Quenched free energy of a disordered directed polymer on three lanes

A directed path runs along three lanes, and at each step stays, with weight x, or moves to an adjacent lane. It then gains the weight u, v or w of the lane it is in. Steps are independently of type A with x = 4 or B with x = 3, with probabilities 4/5 and 1/5, and u = 2, v = 1 and w = 2 throughout. Bound γ = lim ⟨ln Z⟩/N = −βf per step.

Bounds are rounded outwards (lower ones down, upper ones up), as are the least and greatest ratios below. Gaps come from the printed numbers.

The state is the lane. From the old state (row) to the new (column), the transfer matrices are A = [8 1 0; 2 4 2; 0 1 8] and B = [6 1 0; 2 3 2; 0 1 6].

By Jensen, averaging Z itself bounds γ from above: (4/5)A + (1/5)B = [38 5 0; 10 19 10; 0 5 38]/5 has the characteristic polynomial 125λ³ − 2375λ² + 13940λ − 23636 and top eigenvalue (57 + √761)/10 ≈ 8.4586, so γ ≤ 2.1352. Multiplying each type's matrix by some c > 0 only adds ⟨ln c⟩ to γ, but can improve this annealed bound (Morita). Annealing shifts the types' frequencies to 0.835 and 0.165, and c = (4, 5) counters that. It gives [158 21 0; 42 79 42; 0 21 158]/5, with eigenvalue (237 + √13297)/10 ≈ 35.2313, and subtracting (4/5) ln 4 + (1/5) ln 5 leaves γ ≤ 2.1311. Such weights on runs of 2, 3 and 4 steps give 2.1310011, 2.1310011 and 2.1310011. From below, ln Z is convex in the entries' logarithms, so each entry may be replaced by its geometric mean: [7.5527 1 0; 2 3.7764 2; 0 1 7.5527] has eigenvalue 8.4150, and γ ≥ 2.1300.

End the product of matrices with the column e = (1, 1, 1), which doesn't change γ. A step M after the k steps W multiplies Z by a weighted mean of the ratios of WMe's components to We's, whatever came earlier. So the mean logarithms of the least and greatest ratio bound γ.
k = 0: Ae = (9, 8, 9): 8 to 9; Be = (7, 7, 7): 7. So (4/5) ln 8 + (1/5) ln 7 ≤ γ ≤ (4/5) ln 9 + (1/5) ln 7, or 2.052 ≤ γ ≤ 2.147.
k = 1: AAe = (80, 68, 80): 17/2 to 80/9; ABe = (63, 56, 63): 7; BAe = (62, 60, 62): 60/7 to 62/7; BBe = (49, 49, 49): 7. So (16/25) ln(17/2) + (1/5) ln 7 + (4/25) ln(60/7) ≤ γ ≤ (16/25) ln(80/9) + (1/5) ln 7 + (4/25) ln(62/7), or 2.102 ≤ γ ≤ 2.137.
k = 2: AAAe = (708, 592, 708): 148/17 to 177/20; AABe = (560, 476, 560): 7; ABAe = (556, 488, 556): 61/7 to 556/63; ABBe = (441, 392, 441): 7; BAAe = (548, 524, 548): 131/15 to 274/31; BABe = (434, 420, 434): 7; BBAe = (432, 428, 432): 428/49 to 432/49; BBBe = (343, 343, 343): 7. So 2.121 ≤ γ ≤ 2.133.
k = 3: AAAAe = (6256, 5200, 6256): 325/37 to 8.837; AAABe = (4956, 4144, 4956): 7; AABAe = (4936, 4176, 4936): 8.773 to 617/70; AABBe = (3920, 3332, 3920): 7; ABAAe = (4908, 4288, 4908): 536/61 to 8.828; ABABe = (3892, 3416, 3892): 7; ABBAe = (3884, 3440, 3884): 430/49 to 8.808; ABBBe = (3087, 2744, 3087): 7; BAAAe = (4840, 4608, 4840): 8.793 to 8.833; BAABe = (3836, 3668, 3836): 7; BABAe = (3824, 3688, 3824): 922/105 to 8.812; BABBe = (3038, 2940, 3038): 7; BBAAe = (3812, 3764, 3812): 941/107 to 953/108; BBABe = (3024, 2996, 3024): 7; BBBAe = (3020, 3012, 3020): 8.781 to 8.805; BBBBe = (2401, 2401, 2401): 7. The unrounded ratios give 2.1275 ≤ γ ≤ 2.1317.

Gaps are relative to the plain annealed bound's excess over the last row's midpoint, 0.0042.
k | sequences | γ ≥ | γ ≤ | gap | time
3 | 16 | 2.1275 | 2.1317 | 100% | <0.01 s
4 | 32 | 2.1298 | 2.1313 | 36% | <0.01 s
5 | 64 | 2.13058 | 2.13108 | 12% | <0.01 s
6 | 128 | 2.13085 | 2.13103 | 4.3% | <0.01 s
7 | 256 | 2.130951 | 2.131011 | 1.4% | <0.01 s
8 | 512 | 2.130984 | 2.131005 | 0.50% | <0.01 s
10 | 2,048 | 2.1309990 | 2.1310015 | 0.060% | 0.01 s
12 | 8,192 | 2.13100079 | 2.13100108 | 0.0069% | 0.04 s

The periodic chain AABAA = [30288 7552 5712; 15104 6576 15104; 5712 7552 30288] grows at 2.1309 per step, below γ. Long pure stretches, with eigenvalues 6 + 2√2 and 7, give 2.1316, above γ.